Random isotopes in a harmonic stacked kagome lattice: the zero-point energy

Atoms of mass 1 on the infinite stacked kagome lattice (kagome layers directly above one another) have one displacement x each. A site has 4 in-plane bonds and 2 interlayer bonds. A bond costs ½K(x_i − x_j)², with K = 4 (in-plane) and 1 (interlayer). Independently, with probability 1/5, each atom has its mass multiplied by 1/4.
Bound the quantum ground-state energy per atom, e, with ħ = 1.

Bounds and ranges, including those in percent, are rounded outwards (lower ends down, upper ends up). Gaps and other percentages come from the printed bounds.

Let ξ = 1 or 4 be the factor on an atom's inverse mass, so that ξ_k = ⟨ξᵏ⟩ = 1.6, 4, 13.6, 52. With D the force-constant matrix in mass-weighted coordinates, e = ½ tr √D per atom. This is 2.04777 to 2.04786 if every ξ = 1, and 4.09555 to 4.09571 if every ξ = 4. It is jointly concave in the ξ's and, as a trace norm, jointly convex in their square roots. By Jensen's inequality, the uniform crystal with ξ = 1.6 gives e ≤ 2.5904, and that with ξ = 1.44 = ⟨√ξ⟩² gives e ≥ 2.4573. The latter is also the energy of two pure domains, up to rounding.

At most μ₀ = 1 mode per atom can have ω > 0. The moments μ_k = tr Dᵏ per atom are sums over closed walks on the atoms. Staying has the weight 18/m, and stepping along a bond −K/m. Using one atom j times brings a factor ξ_j:
μ₁ = 18ξ₁ = 28.8
μ₂ = 324ξ₂ + 66ξ₁² = 1464.96
μ₃ = 5832ξ₃ + 3564ξ₁ξ₂ − 256ξ₁³ = 101076.224
μ₄ = 104976ξ₄ + 85536ξ₁ξ₃ + 43794ξ₂² − 11772ξ₁²ξ₂ + 256ξ₁⁴ = 7901851.8016

Now 2e sums ω over the modes, and μ_k sums ω²ᵏ. By Hölder's inequality, e ≤ ½√(μ₀μ₁) ≤ 2.6833 and e ≥ ½√(μ₁³/μ₂) ≥ 2.0190. Polynomials that are nonnegative for ω ≥ 0 and have no odd power beyond ω, summed over the modes, do better:
(ω − 4)²(ω − 9)²(ω² + 26ω + 205) = ω⁶ − 230ω⁴ + 26365ω² − 158184ω + 265680 ≥ 0, so 316368e ≤ 265680μ₀ + 26365μ₁ − 230μ₂ + μ₃, or e ≤ 2.4944.
ω(ω − 5)²(ω − 9)²(241ω³ + 6748ω² + 66901ω + 246960) = 241ω⁸ − 53117ω⁶ + 4204351ω⁴ − 175695075ω² + 500094000ω ≥ 0, so 1000188000e ≥ 175695075μ₁ − 4204351μ₂ + 53117μ₃ − 241μ₄, or e ≥ 2.3648.

Such polynomials with n double roots need the moments up to μ_2n, and the best roots are Gauss nodes. The moments are exact, from an expansion in the fluctuations of ξ with the listed number of terms.
n | μ_2n/μ_(2n−1) | terms | e ≥ | e ≤ | gap/upper bound | seconds from n − 1 to n
2 | 78.2 | 472 | 2.370 | 2.494 | 5.0% | 0.005
3 | 84.6 | 3923 | 2.417 | 2.474 | 2.3% | 0.01
4 | 87.4 | 30873 | 2.4437 | 2.4655 | 0.88% | 0.06
5 | 89.6 | 235709 | 2.4532 | 2.4640 | 0.44% | 0.7
6 | 91.3 | 1780024 | 2.4562 | 2.4630 | 0.28% | 7
The moments haven't caught up with the lower bound from uniform crystals, and 2.4573 ≤ e ≤ 2.4630.

The random mixture lies at most 0.24% above two pure domains. At other probabilities, with n = 5 or the domains for the lower bound:
probability | μ₁ | μ₂ | e ≥ | e ≤ | excess over domains
0.1 | 23.4 | 921.54 | 2.2525 (domains) | 2.2571 | at most 0.21%
0.25 | 31.5 | 1741.125 | 2.5597 (domains) | 2.5672 | at most 0.30%
0.5 | 45 | 3166.5 | 3.0716 (domains) | 3.0808 | at most 0.30%
0.75 | 58.5 | 4666.125 | 3.5836 (domains) | 3.5907 | at most 0.20%
0.9 | 66.6 | 5601.54 | 3.8907 (domains) | 3.8946 | at most 0.099%